Combining N-representability conditions on a budget: 8 electrons in 6 orbitals of [H₂N···H···N=CH₂]⁻ with H1 1.71 Å from N2 and 1.06 Å from N5

The reacting complex [H₂N···H···N=CH₂]⁻, with H1 1.71 Å from N2 and 1.06 Å from N5, in a straight line. Bond lengths in Å: N5–C 1.25; C–H7 1.10. We keep 8 electrons in 6 delocalized RHF/6-31G* orbitals, named by their main parts, and freeze the other 18. Filled in the mean field: 1 = σ(H1–N5) + sp(N5), 2 = σ(C–H7), 3 = π(N5–C), 4 = σ(H1–N5) − sp(N5). Empty: 5 = π*(N5–C), 6 = σ*(C–H7).

H = Σ h_pq E_pq + ½ Σ (pq|rs)(E_pq E_rs − δ_qr E_ps), where E_pq = a_p†a_q + b_p†b_q, and a and b annihilate up and down electrons. Our bounds are for this finite model, defined by these rounded integrals, with h_pq = h_qp, (pq|rs) = (qp|rs) = (rs|pq) and all others zero. Repulsion integrals under 10 were replaced by their mean field. All energies are in millihartree.
h11 = −3784, h22 = −3083, h33 = −3200, h44 = −3330, h55 = −3039, h66 = −2155, h12 = 34, h14 = −13, h16 = 14, h24 = −220, h26 = −270, h35 = −371, h46 = 207
(11|11) = 757, (11|22) = 279, (11|33) = 438, (11|44) = 552, (11|55) = 481, (11|66) = 270, (22|22) = 639, (22|33) = 384, (22|44) = 331, (22|55) = 410, (22|66) = 612, (33|33) = 493, (33|44) = 444, (33|55) = 505, (33|66) = 382, (44|44) = 593, (44|55) = 475, (44|66) = 321, (55|55) = 547, (55|66) = 409, (66|66) = 634
(13|13) = 31, (14|14) = 77, (15|15) = 47, (23|23) = 19, (24|24) = 62, (25|25) = 28, (26|26) = 142, (34|34) = 19, (35|35) = 151, (36|36) = 12, (45|45) = 23, (46|46) = 31, (56|56) = 19
(11|12) = −24, (11|14) = 34, (11|16) = −14, (11|24) = 84, (11|26) = 21, (11|35) = 158, (11|46) = −65, (22|12) = 21, (22|24) = −91, (22|26) = 27, (22|35) = −87, (22|46) = 28, (33|24) = 35, (33|26) = 71, (33|35) = 26, (33|46) = −34, (44|12) = −23, (44|14) = −35, (44|24) = 89, (44|26) = 18, (44|35) = 120, (44|46) = −63, (55|24) = 35, (55|26) = 80, (55|35) = 35, (55|46) = −44, (66|12) = 21, (66|24) = −88, (66|26) = 13, (66|35) = −93, (66|46) = 36
(12|14) = 16, (12|24) = −14, (12|35) = −18, (13|15) = 37, (13|45) = −11, (14|16) = −15, (14|24) = −15, (14|35) = −11, (15|25) = −11, (15|34) = −11, (15|45) = −15, (23|25) = −18, (23|36) = 12, (23|56) = −16, (24|26) = 17, (24|35) = 59, (24|46) = −33, (25|34) = 10, (25|36) = −15, (25|56) = 18, (26|35) = −42, (26|46) = −40, (34|45) = 18, (35|46) = −27, (36|56) = −13

What is the best lower bound on the energy E of the lowest singlet that we can find, if the conditions that we add to P, Q and G may cost 2500 in all? The variational 2-RDM (two-electron reduced density matrix) lower bound, or bootstrap, is a semidefinite program. Its unknowns are the one- and two-body moments (expectation values), and it minimizes ⟨H⟩ under conditions that the true state meets. The moments that it finds, the minimizer, need not be those of any state. They can be taken real, and averaged over spin rotations and the changes of orbitals' signs that leave H unchanged. We start with the sum rules ⟨N⟩ = 8, ⟨E_pq N⟩ = 8⟨E_pq⟩ and ⟨S²⟩ = 0, and with ⟨O†O⟩ ≥ 0 for every O that removes two electrons (the P condition), adds two (Q) or moves one (G).

For orbital 1, say, α1 = a1†a1, β1 = b1†b1, α1′ = 1 − α1, n1 = E11, m1 = 2 − n1, S1 is its spin, and z1, s1 and d1 project on zero, single and double occupation. A configuration lists the number of electrons in each orbital. The upper bound comes from a trial state, here the lowest singlet eigenvector, at −15066.676. Its main configurations, with their weights rounded down, are 222200 95.1%, 220220 3.5%, 202202 0.54%, 211211 0.21%, 212102 0.14%, 221111 0.13%. Numbers are computed in floating point unless they are called proved. Proved bounds are rounded outwards. Unproved energies and gains can be off by 1 in their last digit, as we round them so that they add up. Working uses the printed numbers, an expectation value given without working uses the unrounded moments, and a 0 may be a small number rounded.

P, Q and G give −15068.784, which leaves a gap of 2.108. We show a few of the moments, rounded, in units of 10⁻⁴. We mostly pick ones that differ a lot from the trial state's, or that a test below depends on.
moment | meaning | trial state | minimizer
d5 | π*(N5–C) doubly occupied | 376 | 397
m2n5 | holes in σ(C–H7) times electrons in π*(N5–C) | 44 | 119
m2n6 | holes in σ(C–H7) times electrons in σ*(C–H7) | 281 | 329
n5n6 | electrons in π*(N5–C) times electrons in σ*(C–H7) | 48 | 150
S2·S5 | spin correlation of σ(C–H7) and π*(N5–C) | 4 | 12
E32E65 | electrons from σ(C–H7) to π(N5–C) and from π*(N5–C) to σ*(C–H7) | 222 | 316
E52E63 | electrons from σ(C–H7) to π*(N5–C) and from π(N5–C) to σ*(C–H7) | 198 | 449
Against the trial state, the minimizer changes the terms of H that move no electrons by +2.65. Among the others, it saves most on moving two electrons from σ(C–H7) and π(N5–C) to π*(N5–C) and σ*(C–H7) (−1.38), then a pair from σ(C–H7) to σ*(C–H7) (−1.34), then a pair from π(N5–C) to π*(N5–C) (−0.88).
With K = n5 + n6 electrons excited, ⟨K(K − 1)⟩/⟨K⟩ would be 1 for double excitations alone. It is 1.02 in the trial state and 1.23 in the minimizer, whose excitations come in larger bunches.

Erdahl's T1 condition is ⟨O†O + OO†⟩ ≥ 0 for any sum O of products of three annihilators. The three-body terms cancel. T2 is like T1, but for products of a creator followed by two annihilators. The negative eigenvalues of the whole T1 matrix, over spin orbitals, add up to −223 in those units, with most weight on products of the orbitals 256 (18%), 236 (15%), 266 (9%) and 235 (8%). Those of T2 add up to −1839, led by 3†26 (5%), 5†35 (5%), 5†26 (5%) and 2†26 (4%).

To find the numbered tests, we scan thousands of simple inequalities at the minimizer, and pick a few that it breaks, favouring short ones with a large estimated gain.

(1) The spin of π*(N5–C) can couple to σ(C–H7) only while that holds one electron, and S2·S5 is −¾ in a singlet and ¼ in a triplet. So S2·S5 ≤ ¼ s2.
⟨¼ s2 − S2·S5⟩ = ¼(28) − 12 = −5, which is impossible. The trial state gives 5.2. Mixing in 5/10.2 ≈ 49% of the trial state would repair it, so alone it can close at most that much of the gap.

(2) X = n6 − m2, the electrons in σ(C–H7) and σ*(C–H7) less 2, takes integer values, so X² ≥ X.
⟨X⟩ = ⟨n6 − m2⟩ = 208 − 169 = 39
⟨X²⟩ = ⟨m2 + n6 + 2 z2 + 2 d6 − 2 m2n6⟩ = 169 + 208 + 2(71) + 2(86) − 2(329) = 33
⟨½X(X − 1)⟩ = ½(33) − ½(39) = −3, which is impossible. The trial state gives 11.4.

(3) The spin of σ(C–H7) can couple to π*(N5–C) only while that holds one electron. So S2·S5 ≤ ¼ s5.
⟨¼ s5 − S2·S5⟩ = ¼(27) − 12 = −5.25, which is impossible. The trial state gives 4.4.

(4) This tests the amplitude for moving two electrons from σ(C–H7) and π*(N5–C) to π(N5–C) and σ*(C–H7) with the T2 operators u = b3†a3a5, v = b3†a2a6 and w = b2†a3a6, writing (u,v) for ⟨u†v + vu†⟩.
(u,u) = ⟨α3β3′α5 + α3′β3α5′⟩ = ⟨½ m3 − z3 + ⅔ S3·S5⟩ = ½(776) − 374 + ⅔(−14) ≈ 4.7
(v,v) = ⟨α2β3′α6 + α2′β3α6′⟩ = ⟨½ m2 − ¼ m2m3 − ¼ m2n6 + ¼ m3n6 + ⅓ S2·S3 + ⅓ S2·S6 + ⅓ S3·S6⟩ = ½(169) − ¼(83) − ¼(329) + ¼(98) + ⅓(−17) + ⅓(−5) + ⅓(6) ≈ 0.7
(w,w) = ⟨β2′α3α6 + β2α3′α6′⟩ = ⟨½ m3 − ¼ m2m3 + ¼ m2n6 − ¼ m3n6 + ⅓ S2·S3 + ⅓ S2·S6 + ⅓ S3·S6⟩ = ½(776) − ¼(83) + ¼(329) − ¼(98) + ⅓(−17) + ⅓(−5) + ⅓(6) ≈ 420
(u,v) = ⟨a2†a6†a5a3⟩ = ⟨⅙ E23E65 − ⅙ E63E25⟩ = ⅙(6) − ⅙(5) ≈ 0.2
(u,w) = ⟨−a6†b3†b2a5⟩ = ⟨−⅓ E32E65 − ⅙ E62E35⟩ = −⅓(316) − ⅙(−182) = −75
(v,w) = ⟨−a3†b3†b2a2⟩ = ⟨−½ E32²⟩ = −½(62) = −31
For O = 4u + 2v + w, (O,O) = 16(4.7) + 4(0.7) + 420 + 16(0.2) + 8(−75) + 4(−31) ≈ −223, which is impossible. The trial state gives 101.

T2′ extends T2 by letting each of its two squares add its own single annihilators, on any of the same orbitals, to O. Braces limit O to some orbitals. Three sets in braces give the orbitals for each of O's three factors. We can ask that a few orbitals have a positive reduced density matrix, with only the electron numbers and spins that the other orbitals can complete. Its higher moments are new unknowns, shared with any other condition on those orbitals.
A condition's cost is its number of Lagrange multipliers: one for an equation or inequality, and r(r + 1)/2 for each spin block with r rows, which makes 2034 for P, Q and G. Its least eigenvalue is that of its matrix at the current minimizer, in the moments' units, with a row for each distinct product of operators. Its gain is the rise in the bound when we add it and solve again. A density matrix has a row for each allowed state. Higher moments are chosen to make the least eigenvalue as large as possible, even where kept conditions share them.
These are the candidates, each tried on its own. Some come from the tests. The others are of types drawn at random, with any orbitals picked from many choices for a large estimated gain, at this minimizer or at the one with another candidate added.
condition | cost | least eigenvalue | gain
(a) (1) alone | 1 | – | 0.031
(b) (3) for every choice of orbitals | 30 | – | 0.032
(c) density matrices of {2,3,4}, {2,4,5} and {2,4,6} | 273 | −1.4 | 0.646
(d) T2′ on {2,4,6} | 606 | −8.0 | 0.339
(e) T1 on {3,5,6}{3,5,6}{1,2,4,5,6} | 685 | −16 | 0.722
(f) T2 on {2,3,5}†{2,6}{2,4,5,6} | 786 | −22 | 1.249
(g) T1 on {2,3,4,5,6} | 875 | −21 | 1.498
(h) T1 on {1,2,3,4,6} | 875 | −8.0 | 0.191

Do the gains add? We try some pairs.
conditions | cost | sum of their gains | gain together
(a) and (c) | 274 | 0.677 | 0.646
(a) and (d) | 607 | 0.370 | 0.364
(a) and (e) | 686 | 0.753 | 0.722
(a) and (g) | 876 | 1.529 | 1.498
(b) and (c) | 303 | 0.678 | 0.651
(b) and (d) | 636 | 0.371 | 0.364
(b) and (f) | 816 | 1.281 | 1.249
(c) and (f) | 1059 | 1.895 | 1.434
(c) and (g) | 1148 | 2.144 | 1.565
(d) and (e) | 1291 | 1.061 | 0.984
(d) and (g) | 1481 | 1.837 | 1.504
(e) and (g) | 1560 | 2.220 | 1.499
Of these pairs, (e) and (g) overlap most, by 0.721. No pair gains much more than its parts.

These are all the combinations that fit the budget and leave no room for another candidate.
conditions | cost | sum of their gains | gain together
(a), (b), (c), (d), (e) and (f) | 2381 | 3.019 | 1.493
(a), (b), (c), (d), (e) and (g) | 2470 | 3.268 | 1.565
(a), (b), (c), (d), (e) and (h) | 2470 | 1.961 | 1.238
(a), (b), (c), (f) and (g) | 1965 | 3.456 | 1.630
(a), (b), (c), (f) and (h) | 1965 | 2.149 | 1.446
(a), (b), (c), (g) and (h) | 2054 | 2.398 | 1.577
(a), (b), (d), (f) and (g) | 2298 | 3.149 | 1.579
(a), (b), (d), (f) and (h) | 2298 | 1.842 | 1.381
(a), (b), (d), (g) and (h) | 2387 | 2.091 | 1.521
(a), (b), (e), (f) and (g) | 2377 | 3.532 | 1.570
(a), (b), (e), (f) and (h) | 2377 | 2.225 | 1.390
(a), (b), (e), (g) and (h) | 2466 | 2.474 | 1.519
We keep (a), (b), (c), (f) and (g). Adding up the separate gains would have chosen (a), (b), (e), (f) and (g), and lost 0.060.

The gap is now 0.478. What is still wrong with the minimizer?
moment | meaning | trial state | minimizer
m1m2 | holes in orbital 1 times holes in σ(C–H7) | 2 | 14
m1n6 | holes in orbital 1 times electrons in σ*(C–H7) | 0 | 14
n5n6 | electrons in π*(N5–C) times electrons in σ*(C–H7) | 48 | 69
E53E64 | electrons from π(N5–C) to π*(N5–C) and from orbital 4 to σ*(C–H7) | 709 | 760
E62E53 | electrons from σ(C–H7) to σ*(C–H7) and from π(N5–C) to π*(N5–C) | 671 | 714
Against the trial state, the minimizer changes the terms of H that move no electrons by +1.03. Among the others, it saves most on moving two electrons from σ(C–H7) and π(N5–C) to π*(N5–C) and σ*(C–H7) (−0.33), then two electrons from π(N5–C) and orbital 4 to π*(N5–C) and σ*(C–H7) (−0.28), then a pair from π(N5–C) to π*(N5–C) (−0.17).

The negative eigenvalues of T1 add up to −14, led by 355 (28%), 166 (22%), 266 (16%) and 335 (9%). Those of T2 add up to −288, led by 3†35 (6%), 2†16 (6%), 1†35 (5%) and 5†35 (5%).

Leaving out each addition in turn would lose 0.000, 0.000, 0.060, 0.065 and 0.196. So (3) for every choice of orbitals, for one, could now be dropped. For comparison, P, Q and G would leave 0.459 with all of T1 at a cost of 2695, or 0.016 with all of T2′ at a cost of 30201.

For the conditions that we kept, the Lagrange multipliers write H as a constant plus terms with nonnegative expectation values (a sum-of-squares certificate, too long to print). Rounding them and the trial state, checking in exact arithmetic and rounding the result outwards proves −15067.154 ≤ E ≤ −15066.675.
Evaluating the certificate in the trial state shows where the remaining gap is, rounded so as to add up: 0.014 in P, 0.084 in Q, 0.244 in G, 0.023 in the density matrices of {2,3,4}, {2,4,5} and {2,4,6}, 0.041 in T2 on {2,3,5}†{2,6}{2,4,5,6} and 0.072 in T1 on {2,3,4,5,6}. The other conditions have under 0.001 each.